¹¹⁸Sn in the d5/2–g7/2–s1/2–d3/2–h11/2 shell model with a contact force

¹¹⁸Sn is modelled as 18 neutrons outside an inert ¹⁰⁰Sn core, in the finite basis of the orbits 1d5/2, 0g7/2, 2s1/2, 1d3/2 and 0h11/2 at ε = 0, 0.2, 2.4, 2.6 and 3 MeV. They interact only through the contact force −C b³ δ(r₁ − r₂), for oscillator orbitals of length b, with C = 60 MeV. Bound the ground-state energy E, the lowest of 2.5×10⁷ levels.

Bounds are rounded outwards (lower ones down, upper ones up). Gaps come from the printed numbers, and each set of other percentages is rounded to sum to 100%, counting any unlisted rest.

Some diagonal elements of the interaction V, in MeV:
s1/2–s1/2, J = 0: −1.92
s1/2–d3/2, J = 1, 2: 0, −0.36
s1/2–h11/2, J = 5, 6: −0.28, 0
d3/2–d3/2, J = 0, 2: −1.40, −0.28
d3/2–h11/2, J = 4…7: 0, −0.12, 0, −0.38
h11/2–h11/2, J = 0, 2, 4, 6, 8, 10: −2.84, −0.70, −0.37, −0.23, −0.15, −0.09
Between J = 0 pairs in d5/2, g7/2, s1/2, d3/2, h11/2, V ≈ [−2.10, −1.09, −0.78, −1.71, −1.26; −1.09, −2.30, −0.55, −0.89, −2.43; −0.78, −0.55, −1.92, −0.64, −0.64; −1.71, −0.89, −0.64, −1.40, −1.03; −1.26, −2.43, −0.64, −1.03, −2.84].

Average over all determinants of (d5/2)⁶ (g7/2)⁸ (s1/2)² (d3/2)². Pair counts times means of the unrounded V are 15·(−0.420) for d5/2–d5/2, 48·(−0.157) for d5/2–g7/2, 12·(−0.225) for d5/2–s1/2, 12·(−0.350) for d5/2–d3/2, 28·(−0.328) for g7/2–g7/2, 16·(−0.138) for g7/2–s1/2, 16·(−0.157) for g7/2–d3/2, 1·(−1.920) for s1/2–s1/2, 4·(−0.225) for s1/2–d3/2 and 1·(−0.466) for d3/2–d3/2. With Σε = 11.6, this centroid gives E ≤ −26.32.

H is the sum over 153 pairs of V + (ε₁ + ε₂)/17, whose lowest eigenvalues are at least −6.681 (J = 0⁺), −2.203 (J = 2⁺), −1.987 (J = 0⁺), −1.206 (J = 4⁺), −1.171 (J = 0⁺), −0.764 (J = 2⁺), −0.650 (J = 3⁻) and −0.646 (J = 9⁻). So E ≥ 153·(−6.681) ≥ −1022.20. By Yang's bound one pair state holds at most 18·16/(2·32) = 9/2 pairs, so filling the multiplets gives E ≥ (9/2)·(−6.681) + (45/2)·(−2.203) + (9/2)·(−1.987) + (81/2)·(−1.206) + (9/2)·(−1.171) + (45/2)·(−0.764) + (63/2)·(−0.650) + (45/2)·(−0.646) ≥ −194.89.

Minimizing ⟨H⟩ over two-body density matrices that obey necessary conditions gives a lower bound. Coupled to good angular momentum, the matrix has 160 entries. D, Q and G require ⟨O†O⟩ ≥ 0 for O = aa, a†a† and a†a, and T1 and T2 require ⟨O†O + OO†⟩ ≥ 0 for a†a†a† and a†a†a, in blocks labelled by the rank and parity of O. Where a row's optimum clearly violates a block not yet imposed, one is named.
conditions | blocks, largest size | E ≥ | gap | violated eigenvalue | time
D | 17, 9 | −1022.154 | 8951% | G(1⁺): −10 | 70 ms
DQ | 34, 9 | −607.815 | 5185% | G(1⁺): −5.7 | 0.2 s
DG | 37, 14 | −38.398 | 9.8% | Q(0⁺): −0.41 | 0.3 s
DQG | 54, 14 | −37.974 | 5.9% | T2(3/2⁺): −0.15 | 0.3 s
+T1 | 81, 37 | −37.954 | 5.7% | T2(3/2⁺): −0.14 | 2 s
+T2 | 112, 118 | −37.423 | 0.91% | – | 27 s
From above, Hartree–Fock (0.2 s) gives −27.236 and seniority 0 (105 states, 0.2 s) gives −37.323. So −37.423 ≤ E ≤ −37.323 MeV, with the lower bound from the +T2 row, whose own certificate isn't printed. Gaps to that upper bound are shares of 11.003 MeV, the trial state's gain below the centroid, and include that state's own error.

In the trial state, the DQG certificate's squares make up its gap of 0.651 MeV (G 65%, Q 34%, D 1%). Of its 20 G blocks, these matter most. Listed, from unrounded values, are the lowest eigenvalue at the DQ optimum, the MeV lost if the block is dropped, its squares' value in the trial state, and the main transitions in its leading square.
block | eigenvalue | loss | value | transitions
(1⁺) | −5.68 | 18 | 0.01 | 37% h11/2→h11/2, 32% d5/2→d5/2, 7% d3/2→d5/2
(3⁺) | −5.68 | 2.4 | 0.01 | 41% h11/2→h11/2, 25% d5/2→d5/2, 6% g7/2→d5/2
(2⁻) | −5.21 | 0.37 | 0.07 | 79% h11/2→g7/2, 21% g7/2→h11/2
(5⁺) | −5.45 | 0.34 | <0.001 | 70% h11/2→h11/2, 13% d5/2→d5/2, 7% g7/2→d5/2
(3⁻) | −5.21 | 0.27 | 0.05 | 57% h11/2→d5/2, 25% h11/2→g7/2, 12% d5/2→h11/2
(4⁻) | −5.42 | 0.13 | 0.03 | 37% h11/2→d3/2, 20% d3/2→h11/2, 20% h11/2→g7/2
(2⁺) | −5.56 | 0.11 | 0.08 | 32% d3/2→g7/2, 23% s1/2→d5/2, 21% d3/2→d5/2
(7⁺) | −5.23 | 0.10 | 0 | 99% h11/2→h11/2

The orbits' occupations (uncertified), and the number of pairs in the fullest J = 0 state, with I the total spin:
optimum | d5/2 | g7/2 | s1/2 | d3/2 | h11/2 | pairs | ⟨I²⟩
DQ | 3.47 | 4.51 | 1.09 | 2.11 | 6.82 | 91.12 | −3240.6
DQG | 5.08 | 6.47 | 0.98 | 2.09 | 3.38 | 3.52 | 0.006
+T1 | 5.08 | 6.46 | 0.96 | 2.05 | 3.45 | 3.56 | 0.0
+T2 | 4.98 | 6.40 | 0.95 | 1.93 | 3.74 | 3.68 | 0.2
Hartree–Fock | 6.00 | 8.00 | 0 | 4.00 | 0 | 1.00 | 0
seniority 0 | 4.97 | 6.34 | 0.91 | 1.93 | 3.85 | 3.73 | 0

With ⟨H⟩ ≤ −37.32 added, the last rung proves that the lowest state has, on average, 4.67 to 5.29 nucleons in d5/2, 6.00 to 6.76 in g7/2, 0.62 to 1.21 in s1/2, 1.57 to 2.31 in d3/2 and 3.18 to 4.30 in h11/2. So g7/2 holds at least 1.24 fewer than the 8 of simple filling.